Ising model on the kagome bilayer, with J₁, J₁′ and J₃

The infinite kagome bilayer consists of the integer points (x, y, z) with z = 0 or 1, and x and y not both even, with metric R² = x² + xy + y² + z². Each site has a spin σ = ±1, and H = Σ J σᵢσⱼ, counting each pair once, with couplings labelled by symmetry class.

class | R² | example | pairs per site
1 | 1 | (1,0,0) to (0,1,0), Δz = 0 | 2
1′ | 1 | (1,0,0) to (1,0,1), Δz = ±1 | 1/2
3 | 3 | (−1,0,0) to (0,1,0) | 2

Bound the ground-state energy per site, E₀, for (J₁, J₁′, J₃) = (2, −1, 1), (−3, 3, 2) and (1, 1, 1).

With spatial averages C = ⟨σᵢσⱼ⟩, the energy per site is E = 2J₁C₁ + (1/2)J₁′C₁′ + 2J₃C₃. An inequality that holds in every state of a small cluster can be averaged over all the cluster's symmetry images. That makes it a linear constraint on these moments in any configuration, periodic or not. Below, a, b, c, … are the values on a cluster's sites, in order, and brackets give the classes of their pairs. Each step adds a constraint that the last optimum violates, and minimizes E again. The steps were picked from a wider search, with the final certificate known.

For (2, −1, 1), E = 4C₁ − (1/2)C₁′ + 2C₃. Term by term, E ≥ −13/2 at the moments (C₁, C₁′, C₃) = (−1, 1, −1).
On the equilateral triangle a (1,0,0), b (0,1,0), c (1,1,0) [all pairs in class 1], ⟨(a+b+c)²⟩ = 3 + 6C₁ ≥ 1, as the sum is odd, so L₁ = 1 + 3C₁ ≥ 0. It was −2 at the last optimum; now linear programming gives E ≥ −23/6 at (−1/3, 1, −1).
On the equilateral triangle a (1,−1,0), b (−1,0,0), c (0,1,0) [all pairs in class 3], (a+b+c)² ≥ 1 gives L₂ = 1 + 3C₃ ≥ 0. It was −2; now E ≥ −5/2 at (−1/3, 1, −1/3).
The certificate is E + 5/2 = (4/3)L₁ + (2/3)L₂ + (1/2)(1 − C₁′), in which no term is negative. From above, a search of periodic cells suggests σ = −1 only where y ≡ 0 mod 2 (6-site cell). Per cell 8 of 12, 0 of 3 and 8 of 12 pairs are antiparallel, which matches the optimum, so E₀ = −5/2.
Relative to the ordering energy (a uniformly random configuration’s energy minus this one’s), 5/2, the gap went 160%, 53%, 0, and dropping one constraint reopens it to 107% (L₁) or 53% (L₂). For general couplings the multipliers are 2J₁/3 on L₁, 2J₃/3 on L₂ and −J₁′/2 on (1 − C₁′). Varying J₁′ alone, the proof holds for J₁′ ≤ 0. Above 0 the structure is beaten by σ = −1 only where x + z ≡ 0 mod 2 (6-site cell), with moments (−1/3, −1, −1/3).

For (−3, 3, 2), E = −6C₁ + (3/2)C₁′ + 4C₃. With L₁ and L₂, E ≥ −53/6 at (1, −1, −1/3).
On (1,0,0), (−1,1,0), (0,1,0) [ac, bc in class 1; ab in 3], (a+b−c)² ≥ 1 gives L₃ = 1 − 2C₁ + C₃ ≥ 0. It was −4/3; now E ≥ −29/6 at (1/3, −1, −1/3).
The certificate is E + 29/6 = (1/3)L₂ + 3L₃ + (3/2)(1 + C₁′). Take σ = −1 only where 2y + z ≡ 1, 2, 5, 7 mod 8 (12-site cell). Per cell 8 of 24, 6 of 6 and 16 of 24 pairs are antiparallel, which matches the optimum, so E₀ = −29/6.
Relative to the ordering energy, 29/6, the gap went 83%, 0, and dropping one constraint reopens it to 14% (L₂) or 83% (L₃). For general couplings the multipliers are (J₁ + 2J₃)/3 on L₂, −J₁ on L₃ and J₁′/2 on (1 + C₁′). Varying J₁′ alone, the proof holds for J₁′ ≥ 0.

For (1, 1, 1), E = 2C₁ + (1/2)C₁′ + 2C₃. With L₁ to L₃, E ≥ −11/6 at (−1/3, −1, −1/3).
The certificate is E + 11/6 = (2/3)L₁ + (2/3)L₂ + (1/2)(1 + C₁′). Take σ = −1 only where x + z ≡ 0 mod 2 (6-site cell). Per cell 8 of 12, 3 of 3 and 8 of 12 pairs are antiparallel, which matches the optimum, so E₀ = −11/6.
Relative to the ordering energy, 11/6, dropping one constraint reopens the gap to 73% (L₁) or 73% (L₂). For general couplings the multipliers are 2J₁/3 on L₁, 2J₃/3 on L₂ and J₁′/2 on (1 + C₁′). Varying J₁′ alone, the proof holds for J₁′ ≥ 0. Below 0 the structure is beaten by σ = −1 only where y ≡ 0 mod 2 (6-site cell), with moments (−1/3, 1, −1/3).

The searches whose results were kept took 0.5 s.